How densely can fermions fill a Landau level with some angular momenta forbidden?

Spinless fermions occupy one Landau level of the infinite plane, with magnetic length 1, and m is a pair's relative angular momentum. We bound the greatest filling ν, in particles per flux quantum, at which (a) no pair has m = 1 or 3; (b) no pair has m = 1, 3 or 7; (c) no pair has m = 1, 3, 7 or 9.

Ceilings on ν are rounded up, and ratios come from the printed numbers.

The guiding centres Rⱼ have a structure factor s = ⟨|Σⱼ exp(ik·Rⱼ)|²⟩/N ≥ 0, averaged over angles and without the mean density's peak. Write x = k² and [f] = ∫s f exp(−x/2) dx. A particle has on average aₘ = 2ν − 2(−1)ᵐ + [Lₘ] ≥ 0 partners of relative angular momentum m, with Laguerre's Lₘ(x). The statistics make aₘ = 0 for even m. A nonnegative function has a nonnegative moment, and adding amplitudes until only ν is left caps ν. Interval arithmetic proves each inequality for all x ≥ 0.

Those are the pair constraints. For three-fermion operators O, ⟨O†O + OO†⟩ ≥ 0 gives matrix conditions on the same unknowns. T2 is for a pair with odd m and a hole with angular momentum j about it, up to some m + j. Its diagonal is aₘ/4 + [ψ] ≥ 1, where ψ = 2(i!/(i + l)!) xˡ Lᵢ⁽ˡ⁾(x)² exp(−x/2), i = min(m, j) and l = |m − j|.

(a) a₁ = a₃ = 0. Laughlin's Π(zᵢ − zⱼ)⁵ reaches ν = 1/5. Use T2 for m = 1 and j = 2, with ψ = x(2 − x)² exp(−x/2). The optimum with pair constraints alone violates it, with a₁/4 + [ψ] = 0.792.
W = 0.431L₀ + 0.177L₁ + 0.228L₂ + 0.12L₃ + 0.043L₄ − 0.208ψ = 0.999 − 1.165x + 0.846x²/2 − 0.292x³/6 + 0.043x⁴/24 − 0.208ψ ≥ 0

x | 0.5 | 1 | 2 | 3.8 | 7 | 9.9 | 15
W | 0.334 | 0.084 | 0.0003 | 0.0002 | 0.081 | 0.003 | 4.860

So 0 ≤ [W] + 0.208(a₁/4 + [ψ] − 1) = 0.602 − 1.998ν, and ν ≤ 0.3014.

(b) a₁ = a₃ = a₇ = 0. Laughlin's Π(zᵢ − zⱼ)⁹ reaches ν = 1/9. Use T2 for m = 1 and j = 2, with ψ = x(2 − x)² exp(−x/2). The optimum with pair constraints alone violates it, with a₁/4 + [ψ] = 0.886.
W = 0.4412L₀ + 0.17195L₁ + 0.234L₂ + 0.1238L₃ + 0.0371L₄ − 0.0056L₆ − 0.0025L₇ − 0.2306ψ = 0.99995 − 1.10865x + 0.6915x²/2 − 0.0727x³/6 − 0.1344x⁴/24 + 0.0861x⁵/120 − 0.0231x⁶/720 + 0.0025x⁷/5040 − 0.2306ψ ≥ 0

x | 0.5 | 1 | 2 | 3.8 | 7 | 9.7 | 15
W | 0.328 | 0.080 | 0.00009 | 0.0001 | 0.054 | 0.002 | 1.601

So 0 ≤ [W] + 0.2306(a₁/4 + [ψ] − 1) = 0.5963 − 1.9999ν, and ν ≤ 0.2982.

(c) a₁ = a₃ = a₇ = a₉ = 0. Laughlin's Π(zᵢ − zⱼ)¹¹ reaches ν = 1/11. Use T2 for m = 1 and j = 2, with ψ = x(2 − x)² exp(−x/2). The optimum with pair constraints alone violates it, with a₁/4 + [ψ] = 0.886.
W = 0.4465L₀ + 0.176775L₁ + 0.2312L₂ + 0.1232L₃ + 0.0357L₄ − 0.0067L₆ − 0.0046L₇ − 0.0018L₈ − 0.0004L₉ − 0.2265ψ = 0.999875 − 1.061175x + 0.5531x²/2 + 0.1634x³/6 − 0.4022x⁴/24 + 0.288x⁵/120 − 0.1229x⁶/720 + 0.0334x⁷/5040 − 0.0054x⁸/40320 + 0.0004x⁹/362880 − 0.2265ψ ≥ 0

x | 0.5 | 1 | 2.1 | 4.4 | 7 | 9.7 | 15
W | 0.342 | 0.091 | 0.0001 | 0.0001 | 0.015 | 0.001 | 0.108

So 0 ≤ [W] + 0.2265(a₁/4 + [ψ] − 1) = 0.59335 − 1.99975ν, and ν ≤ 0.2968.

Optimized ceilings on ν follow, first from the pair constraints up to a given m, and last with one group of them left out.

Constraints | (a) | (b) | (c) | Time
m ≤ 3 | 0.5001 | – | – | 0.01 s
m ≤ 5 | 0.3334 | – | – | 0.02 s
m ≤ 7 | 0.3334 | 0.3334 | – | 0.02 s
m ≤ 9 | – | – | 0.3219 | 0.03 s
m ≤ 11 | 0.3222 | 0.3206 | 0.3177 | 0.04 s
m ≤ 15 | 0.3172 | 0.3089 | 0.3086 | 0.05 s
m ≤ 19 | 0.3167 | 0.3081 | 0.3081 | 0.07 s
pairs and T2 to 4 | 0.2957 | 0.2957 | 0.2955 | 0.07 s
pairs and T2 to 10 | 0.2697 | 0.2580 | 0.2576 | 0.3 s
pairs and T2 to 16 | 0.2609 | 0.2540 | 0.2394 | 1 s
m ≤ 19 without aₘ ≥ 0 | 0.3202 | 0.3165 | 0.3095 | –

So the greatest filling lies (a) between 1/5 and 0.2609, a ratio of 1.30; (b) between 1/9 and 0.2540, a ratio of 2.29; (c) between 1/11 and 0.2394, a ratio of 2.63. With pair constraints alone, the relaxations' optima begin with these uncertified amplitudes, where 0 means under 0.0005:

m | 1 | 3 | 5 | 7 | 9 | 11
(a) aₘ | 0 | 0 | 5.09 | 0.93 | 0 | 0
(b) aₘ | 0 | 0 | 5.06 | 0 | 0.07 | 1.84
(c) aₘ | 0 | 0 | 5.06 | 0 | 0 | 1.89